The spin of five strongly repelling electrons on a seven-site cluster with 11 bonds

The seven sites have one orbital each, and the 11 bonds are 1–2–3–4–5, 6–7, 1–4, 1–5, 2–4, 2–5, 3–6 and 3–7. The Hamiltonian is H = −t Σ hᵢⱼ + U Σ nᵢ↑nᵢ↓, where hᵢⱼ = Σσ (c†ᵢσ cⱼσ + h.c.) hops along a bond. Here t = −1, so energies are in units of |t|.

This finite Hubbard model holds five electrons, and E(S) is its lowest energy with total spin S. Which spin does the ground state have at large U, and from which U on can that be proved?

Each U that suffices for the proof is rounded up, as are bounds marked ≤, and any U up to which a trial state wins is rounded down. Ratios and percentages come from the printed numbers.

The one-electron levels are −1.94272, −1 (three times), −0.32584, 1.84662 and 3.42194. The fully polarized state fills the lowest five, for an energy of −5.2686 at any U. Let T be the hopping, P project on states with no doubly occupied site, and Q = 1 − P. At U = ∞ only PTP is left.

S | multiplets in P | in Q | lowest of T | lowest of PTP
1/2 | 105 | 385 | −6.8854 | −5.1757
3/2 | 84 | 140 | −6.8854 | −5.2146
5/2 | 21 | 0 | −5.2686 | −5.2686

The sextet wins at U = ∞, and since that state feels no repulsion, its energy E* ≈ −5.2686 is an upper bound at every U. For another spin, let γ be the height of PTP above E*, and κ the depth of T below E*, so that Q(H − E*)Q ≥ U − κ. With B = QTP, the Schur complement shows that this spin lies above E* once U > κ + ‖B(PTP − E*)⁻¹B†‖, and more crudely once U > κ + ‖B‖²/γ. For S = 3/2 the crude value is about 1.6168 + 15.15/0.0540. Keeping all of QHQ gives the exact U at which the spin passes E*. Each value is rounded up and verified (0.2 s in all), and covers every larger U.

S | κ | γ | ‖B‖² | U that suffices: crude | with the resolvent | with all of QHQ
1/2 | 1.6168 | 0.0929 | 22.08 | 240 | 37.6 | 33.5
3/2 | 1.6168 | 0.0540 | 15.15 | 283 | 37.8 | 33.8

So the ground state is a sextet for every U ≥ 33.8. The crude test asks for 8.4 times that, and the resolvent for 1.12 times. Trial states show where full polarization fails. Moving the top electron to the lowest orbital with its spin reversed gains 1.6169, and costs U times the double occupancy Σ⟨nᵢ↑⟩⟨nᵢ↓⟩ = 2×0.5769×0.0769 + 2×0.6664×0.1664 + 0.4172×0.4172 + 2×0.5482×0.0482 ≈ 0.537. A Gutzwiller factor g on the doubly occupied amplitudes trades one for the other.

g | ⟨T⟩ − E* ≤ | double occupancy ≤ | beats E* for U <
1 | −1.6168 | 0.53727 | 3.00
0.7 | −1.4579 | 0.36263 | 4.02
0.5 | −1.0800 | 0.22497 | 4.80
0.3 | −0.3876 | 0.09462 | 4.09
0.2 | 0.0778 | 0.04439 | never

The best state with one reversed spin beats E* up to U = 33.7. The threshold for full polarization therefore lies between 33.7 and 33.8. The table's best Gutzwiller state gets to 14% of the latter. Uncertified values of E(S) − E*, for the spins that depend on U, are:

U | S = 1/2 | S = 3/2
1 | −1.169 | −1.149
2 | −0.869 | −0.814
5 | −0.434 | −0.344
10 | −0.198 | −0.137
20 | −0.060 | −0.038
50 | 0.030 | 0.018
100 | 0.061 | 0.036

Other electron numbers N < 7 go the same way. Near ties at U = ∞ are left undecided.

N | E* | other S | κ | γ | ‖B‖² | U with the resolvent | with all of QHQ
2 | −3.1059 (S = 0) | 1 | −0.1632 | 0.1632 | 0.00 | 0 | 0
3 | −4.0516 (S = 1/2) | 3/2 | −0.1089 | 0.1089 | 0.00 | 0 | 0
4 | −4.9427 (S = 2) | 0 | 0.9427 | 0.1742 | 22.30 | 16 | 12.1
4 | the same | 1 | 0.9427 | 0.1333 | 15.35 | 12.1 | 8.3
6 | −3.422 (S = 1, 2 or 3, within 0.01) | – | – | – | – | – | –